Ising chain, with J₁, J₃, J₄, K and h

An infinite chain has spins σ = ±1. The energy is the sum over i of w = J₁σᵢ₋₁σᵢ + J₃σᵢ₋₃σᵢ + J₄σᵢ₋₄σᵢ + Kσᵢ₋₃σᵢ₋₁σᵢ − hσᵢ. Bound the least energy per site, E₀, over all sequences, for (J₁, J₃, J₄, K, h) = (1, −2, 5, 3, 13) and (−5, 2, −1, 4, 4).

A sequence is a walk v → v′ on 16 states, the last four symbols, and w(x) is the cost of appending x. For any function u, u(v′) − u(v) telescopes, so E₀ ≥ min [w + u(v′) − u(v)] over all steps. Any cycle's mean cost is an upper bound, and the best u reaches the minimum mean cycle.

For (1, −2, 5, 3, 13), no step is cheaper than appending + to −++−, so E₀ ≥ −1 − 2 − 5 − 3 − 13 = −24. Howard's policy iteration chooses one step p from each state, at first the cheapest. It keeps the best cycle, reroutes the states that miss it, and solves u(v) = w − (cycle mean) + u(v′) along p. The next round takes the steps of least w + u(v′). The table gives each round's p, after rerouting, and its u.

v | w(+) | w(−) | p₁ | u₁ | p₂ | u₂ | p₃ | u₃
++++ | −6 | 6 | + | 0 | − | 20/3 | − | 0
+++− | −14 | 14 | + | −20 | + | −20/3 | + | −14
++−+ | −6 | 6 | + | −12 | + | 0 | − | −8
++−− | −14 | 14 | + | −32 | + | −20 | + | −24
+−++ | −8 | 8 | + | −12 | − | −4/3 | + | −8
+−+− | −4 | 4 | + | −20 | − | −56/3 | − | −22
+−−+ | −8 | 8 | + | −24 | + | −40/3 | + | −18
+−−− | −4 | 4 | + | −32 | + | −20 | + | −24
−+++ | −16 | 16 | + | −10 | + | −2 | + | −8
−++− | −24 | 24 | + | −30 | + | −50/3 | + | −24
−+−+ | −16 | 16 | + | −22 | + | −10 | + | −16
−+−− | −24 | 24 | + | −42 | + | −30 | + | −34
−−++ | −18 | 18 | + | −22 | + | −38/3 | + | −18
−−+− | −14 | 14 | + | −30 | + | −50/3 | + | −22
−−−+ | −18 | 18 | + | −34 | + | −70/3 | + | −28
−−−− | −14 | 14 | + | −42 | + | −30 | + | −34

Gaps are relative to the full range of the energy per site, from the minimum to the maximum mean cycle, 22.
Round 1: repeating (+) gives E₀ ≤ −6. The worst step, +−+− → −+−−, gives E₀ ≥ 4 − 42 + 20 = −18, a gap of 55%.
Round 2: repeating (+−+) gives E₀ ≤ −22/3. The worst step, ++−+ → +−+−, gives E₀ ≥ 6 − 56/3 = −38/3, a gap of 24%.
Round 3: repeating (−+−−++++) gives E₀ ≤ −8. Take u = u₃. Then no excess Δ = w + u(v′) − u(v) + 8 is negative:

v | u | Δ(+) | Δ(−)
++++ | 0 | 2 | 0
+++− | −14 | 0 | 12
++−+ | −8 | 2 | 0
++−− | −24 | 0 | 22
+−++ | −8 | 0 | 0
+−+− | −22 | 10 | 0
+−−+ | −18 | 0 | 12
+−−− | −24 | 0 | 2
−+++ | −8 | 0 | 18
−++− | −24 | 0 | 32
−+−+ | −16 | 0 | 18
−+−− | −34 | 0 | 42
−−++ | −18 | 0 | 20
−−+− | −22 | 0 | 10
−−−+ | −28 | 0 | 32
−−−− | −34 | 0 | 22

Δ vanishes along −+−− → +−−+ → −−++ → −+++ → ++++ → +++− → ++−+ → +−+− → −+−−, which repeats (++++−+−−), so E₀ = (−2J₄ − 3K − h)/4 = −8. No other cycle ties. A cheapest fault, …(++++−+−−) +++++−+−− (++++−+−−)…, pays 2 on ++++ → ++++. Now vary J₃ alone. As E₀ is concave, certificates at the crossings and limits (not shown) prove the whole table.

a ground state | E₀ | range
(++−) | (3J₃ − 16)/3 | J₃ ≤ −8/3
(++++−+−−) | −8 | −8/3 ≤ J₃ ≤ 4
(++++−−) | (−20 − J₃)/3 | 4 ≤ J₃ ≤ 11/2
(++++−−−) | (−32 − 5J₃)/7 | 11/2 ≤ J₃ ≤ 34/3
(+++−−−) | (−4 − 3J₃)/3 | J₃ ≥ 34/3

For (−5, 2, −1, 4, 4), no step is cheaper than appending + to +−++, so E₀ ≥ −5 − 2 − 1 − 4 − 4 = −16.

v | w(+) | w(−) | p₁ | u₁ | p₂ | u₂
++++ | −4 | 4 | + | 0 | − | 48/5
+++− | −2 | 2 | + | −8 | − | 0
++−+ | −4 | 4 | + | −10 | + | −6/5
++−− | −2 | 2 | + | −18 | + | −38/5
+−++ | −16 | 16 | + | −10 | + | −14/5
+−+− | 2 | −2 | − | −14 | − | −2
+−−+ | −16 | 16 | + | −20 | + | −56/5
+−−− | 2 | −2 | + | −12 | + | −8/5
−+++ | −2 | 2 | + | 2 | − | 38/5
−++− | 0 | 0 | + | −6 | − | −2
−+−+ | −2 | 2 | + | −8 | + | 4/5
−+−− | 0 | 0 | + | −16 | + | −28/5
−−++ | −14 | 14 | + | −8 | + | −4/5
−−+− | 4 | −4 | − | −16 | − | −4
−−−+ | −14 | 14 | + | −18 | + | −46/5
−−−− | 4 | −4 | + | −10 | + | 2/5

Gaps are relative to the full range, 164/15.
Round 1: repeating (+) gives E₀ ≤ −4. The worst step, −++− → ++−−, gives E₀ ≥ −18 + 6 = −12, a gap of 73%.
Round 2: repeating (−+++−) gives E₀ ≤ −28/5. Take u = u₂. Then no excess Δ = w + u(v′) − u(v) + 28/5 is negative:

v | u | Δ(+) | Δ(−)
++++ | 48/5 | 8/5 | 0
+++− | 0 | 12/5 | 0
++−+ | −6/5 | 0 | 44/5
++−− | −38/5 | 0 | 68/5
+−++ | −14/5 | 0 | 112/5
+−+− | −2 | 52/5 | 0
+−−+ | −56/5 | 0 | 144/5
+−−− | −8/5 | 0 | 28/5
−+++ | 38/5 | 28/5 | 0
−++− | −2 | 32/5 | 0
−+−+ | 4/5 | 0 | 24/5
−+−− | −28/5 | 0 | 48/5
−−++ | −4/5 | 0 | 92/5
−−+− | −4 | 72/5 | 0
−−−+ | −46/5 | 0 | 124/5
−−−− | 2/5 | 0 | 8/5

Δ vanishes along ++−− → +−−+ → −−++ → −+++ → +++− → ++−−, which repeats (+++−−), so E₀ = (J₁ − 3J₃ + J₄ − 3K − h)/5 = −28/5. No other cycle ties. A cheapest fault, …(+++−−) +++−+++−− (+++−−)…, pays 12/5 on +++− → ++−+. Now vary h ≥ 0 alone.

a ground state | E₀ | range
(−) | h − 8 | 0 ≤ h ≤ 8/3
(+++−−) | (−24 − h)/5 | 8/3 ≤ h ≤ 6
(+) | −h | h ≥ 6